Hydrogen near a hard hyperbolic hollow

Let r₁ and r₂ be the distances from z = −2 and z = 2 on the axis. An electron is kept to r₁ − r₂ > 1, with ψ = 0 on the boundary and H = −½∇² − 1/r₂, in atomic units. Enclose E, the lowest level with L_z = 1, in the 3D continuum.

Bounds are rounded outwards (lower ones down, upper ones up), as are the least and greatest ratios before they are added. Gaps come from the printed numbers.

Removing the wall gives E ≥ −1/8.

With ξ, η = (r₁ ± r₂)/4 and ψ = (x + iy) f(ξ)g(η), 2r₁r₂(H − ε)ψ/ψ = α(ξ) + β(η), where
  αf = (1 − ξ²)f″ − 4ξf′ − (8εξ² + 4ξ)f,
  βg = (η² − 1)g″ + 4ηg′ + (8εη² − 4η)g.
For positive f and g that vanish at the wall, min α + min β ≥ 0 proves E ≥ ε, and max α + max β ≤ 0 proves E ≤ ε, since (H − ε)ψ/ψ then has one sign (Barta). Write ε = −p²/8. Put t = (ξ − 1)/(ξ + 1) in f and η = 1 − 0.75t in g, with derivatives in t from now on. The form f = e^(−pξ)(ξ + 1)^σ u(t), with σ = 2/p − 2, keeps α bounded. When a quotient's numerator and denominator are expanded in t^j(1 − t)^(n − j), it is a weighted mean of the ratios of their coefficients.

At p = 0.702:
  123201αu = −(123201t − 246402t² + 123201t³)u″ − (246402 − 383154.408t − 209196t²)u′ − (295337.646396 + 193402t)u,
  u = 5 + 2t,
  α = (−1969492.23198 − 791376.476792t + 31588t²)/[123201(5 + 2t)],
  with ratios −1969492.23198/616005 ≈ −3.197, −4730360.940752/1478412 ≈ −3.200, −2729280.708772/862407 ≈ −3.165.
  3βg = −(8t − 3t²)g″ − (16 − 12t)g′ − (13.478412 − 11.217618t + 0.83160675t²)g, and a finite β needs g″(1) = −(4/5)g′(1),
  g = (1 − t)(62 − 29t + 8t² − t³) = 62 − 91t + 37t² − 9t³ + t⁴,
  β = (620.338456 − 325.633736t + 77.3021635t² + 43.33595175t³ − 17.870472t⁴ + 0.83160675t⁵)/[3(62 − 29t + 8t² − t³)],
  with ratios 620.338456/186 ≈ 3.335, 2776.058544/843 ≈ 3.293, 4978.1517795/1536 ≈ 3.241, 4524.82458625/1407 ≈ 3.216, 2099.865258/648 ≈ 3.241, 398.30397/120 ≈ 3.319.
Since −3.20 + 3.21 > 0, E ≥ −0.06161.

At p = 0.694:
  120409αu = −(120409t − 240818t² + 120409t³)u″ − (240818 − 362709.384t − 212364t²)u′ − (301751.306876 + 199818t)u,
  u = 7 + 3t,
  α = (−2834713.148132 − 1215851.768628t + 37638t²)/[120409(7 + 3t)],
  with ratios −2834713.148132/842863 ≈ −3.363, −6885278.064892/2046953 ≈ −3.364, −4012926.91676/1204090 ≈ −3.333.
  12βg = −(32t − 12t²)g″ − (64 − 48t)g′ − (53.779632 − 44.669448t + 3.251043t²)g,
  g = (1 − t)(85 − 39t + 10t² − t³) = 85 − 124t + 49t² − 11t³ + t⁴,
  β = (3364.73128 − 1529.691272t + 123.756553t² + 291.264789t³ − 77.179878t⁴ + 3.251043t⁵)/[12(85 − 39t + 10t² − t³)],
  with ratios 3364.73128/1020 ≈ 3.299, 15293.965128/4632 ≈ 3.302, 27652.304265/8448 ≈ 3.273, 25131.699616/7740 ≈ 3.247, 11581.510671/3564 ≈ 3.250, 2176.132515/660 ≈ 3.297.
Since −3.33 + 3.31 < 0, E ≤ −0.06020.

Polynomials fitted to flatten α and β do better, and are checked exactly. Numerical solutions guide the fits and each ε. The ranges are taken at ε ≈ E, and gaps are relative to the free level's binding 1/8.
degree | range of α | range of β | lower | upper | relative gap | seconds
2 | 3.9e-5 | 2.2 | −0.071 | −0.049 | 0.18 | 0.1
3 | 1.5e-6 | 0.14 | −0.0618 | −0.0605 | 0.010 | 0.1
4 | 8.9e-8 | 0.022 | −0.06093 | −0.06073 | 0.0016 | 0.1
6 | 1.0e-9 | 2.6e-4 | −0.0608263 | −0.0608239 | 1.9e-5 | 0.1
8 | 2.3e-11 | 5.4e-6 | −0.060825117 | −0.060825068 | 3.9e-7 | 0.2
α and β approach the separation constants −3.279 and 3.279 (uncertified).

Scaling the wall and both foci together:
nucleus's z | lower | upper
1.4 | −0.05326 | −0.05325
1.8 | −0.05808 | −0.05807
2 | −0.06083 | −0.06082
2.8 | −0.07359 | −0.07358